Moment bounds for two spin-1 ions joined by a ligand at 90°

The cluster has six orbitals and eight electrons, with model parameters in eV:
- ions A and B: orbitals d₁ and d₂ at ε = 0; U = 3, J = 0.5
- ligand L: orbitals x and y at ε = −6; U = 4, J = 1.2
Each atom has Σ εᵢnᵢ + U Σ nᵢ↑nᵢ↓, plus Kanamori's (U − 5J/2)nᵢnⱼ − 2J Sᵢ·Sⱼ + J(c†ᵢ↑c†ᵢ↓cⱼ↓cⱼ↑ + h.c.) for each pair of its orbitals. The hopping −t Σσ (c†ᵢσ cⱼσ + h.c.) has t = 1.06 for A(d₁)–L(x), A(d₁)–L(y) and B(d₁)–L(y); t = −1.06 for B(d₁)–L(x); t = 0.1 for A(d₁)–B(d₁).

E(S) is this finite model's lowest energy with total spin S, measured from −9 eV, the rounded minimum without hopping. Do high-degree operators on single atoms or bilinears between atoms give the better lower bound?

Bounds are rounded outwards (lower ones down, upper ones up). Gaps and percentages come from the printed numbers, and those marked ≤ are rounded up.

Writing n(s) for n electrons with spin s, the interacting atoms have these lowest energies at and near their fillings:
- A and B: 1(1/2) at 0; 2(0) at 2.5; 2(1) at 1.5; 3(1/2) at 6.5
- L: 2(0) at −9.2; 2(1) at −11.6; 3(1/2) at −12; 4(0) at −12

Without hopping, a lowest state has 2(1) on A, 4(0) on L and 2(1) on B, at 1.5 − 12 + 1.5. With it, numerical eigenvectors give E(0) ≤ −0.82969, E(1) ≤ −0.82922 and E(2) ≤ −0.82826. For certified lower bounds we minimize ⟨H⟩ over symmetric moments that make ⟨X†Y⟩ positive semidefinite for X and Y in one list for the whole cluster, in a state annihilated by Σnᵢ − 8, by the total Sᶻ − S and S⁺, and by operators that lead to an impossible sector. The list always has 1, c, c† and the bilinears within each atom.

One route adds the bilinears between atoms, which gives the D, Q and G conditions. The other makes each interacting atom's density matrix positive, and adds the spin-½ parts of its cubic operators c†cc and quintic ones c†c†ccc, with adjoints, in which just one orbital, a hopping one, appears an odd number of times. For example, with A's orbitals numbered in order, the commutator of c₁↑ with that atom's energy is 3n₁↓c₁↑ + 1.5n₂↑c₁↑ + 2n₂↓c₁↑ − 0.5S⁻₂c₁↓ + 0.5c†₁↓c₂↓c₂↑. Spin dressing adds Sᶻc↑ + S⁻c↓, with an ion's spin and another atom's hopping electron.

constraints | moments for each S | seconds | E(0) ≥ | E(1) ≥ | E(2) ≥ | gap/|E(0)|
atomic density matrices | 87, 173, 173 | 0.3 | −1.067 | −1.003 | −0.8303 | 29%
those + cubic | 207, 413, 413 | 1.4 | −0.8835 | −0.8688 | −0.82827 | 6.5%
those + cubic + quintic | 487, 973, 973 | 7.2 | −0.8778 | −0.8660 | −0.82827 | 5.8%
DQG | 153, 354, 354 | 0.7 | −0.82989 | −0.82923 | −0.82827 | 0.024%
DQG + atomic density matrices | 163, 371, 371 | 1.4 | −0.82985 | −0.82923 | −0.82827 | 0.019%
both routes | 523, 1091, 1091 | 14 | −0.82982 | −0.82923 | −0.82827 | 0.016%
both + spin dressing | 636, 1343, 1343 | 26 | −0.82976 | −0.82923 | −0.82827 | ≤0.01%

For the singlet, which hopping takes down to −0.830 eV, DQG ends within 0.2 meV, while the atomic route leaves 48.11 meV. The trial states put the triplet 0.47 meV above the singlet, and the table proves at least 0.46 meV. These are some uncertified optimal moments for S = 0, each rounded on its own, where a hop is Σσ (c†c + h.c.).

mean of | first row | with cubic | DQG | last row | trial state, symmetrized
electrons in A(d₁) | 1.000 | 1.027 | 1.069 | 1.069 | 1.069
electrons in A(d₂) | 1.084 | 1.055 | 1.000 | 1.000 | 1.000
electrons in L(x) | 1.846 | 1.911 | 1.925 | 1.924 | 1.924
electrons in L(y) | 1.986 | 1.926 | 1.938 | 1.938 | 1.939
electrons in B(d₁) | 1.000 | 1.027 | 1.069 | 1.069 | 1.069
electrons in B(d₂) | 1.084 | 1.055 | 1.000 | 1.000 | 1.000
spin squared on A | 1.895 | 1.889 | 1.911 | 1.911 | 1.911
spin squared on B | 1.895 | 1.889 | 1.911 | 1.911 | 1.911
hop A(d₁)–L(x) | 0.755 | 0.440 | 0.389 | 0.392 | 0.392
hop A(d₁)–L(y) | 0.065 | 0.358 | 0.326 | 0.322 | 0.322
hop A(d₁)–B(d₁) | 1.691 | 0.218 | 0.155 | 0.169 | 0.171
hop L(x)–B(d₁) | −0.755 | −0.440 | −0.389 | −0.392 | −0.392
spin product of A and B | −1.832 | −1.827 | −1.861 | −1.861 | −1.861

Scaling every hopping changes the comparison as follows, leaving out S = 2 (within 1 meV throughout).

S | factor | E(S) ≤ | with cubic | gap | DQG | gap
0 | 0.25 | −0.056350 | −0.05676 | 0.73% | −0.056427 | 0.14%
0 | 0.5 | −0.22126 | −0.2259 | 2.1% | −0.22142 | 0.072%
0 | 2 | −3.3477 | −3.502 | 4.6% | −3.3623 | 0.44%
0 | 4 | −13.4039 | −13.4580 | 0.40% | −13.4149 | 0.082%
1 | 0.25 | −0.056186 | −0.05668 | 0.88% | −0.056187 | ≤0.01%
1 | 0.5 | −0.22075 | −0.2249 | 1.9% | −0.22076 | ≤0.01%
1 | 2 | −3.0994 | −3.296 | 6.3% | −3.1015 | 0.068%
1 | 4 | −10.7550 | −10.919 | 1.5% | −10.7575 | 0.023%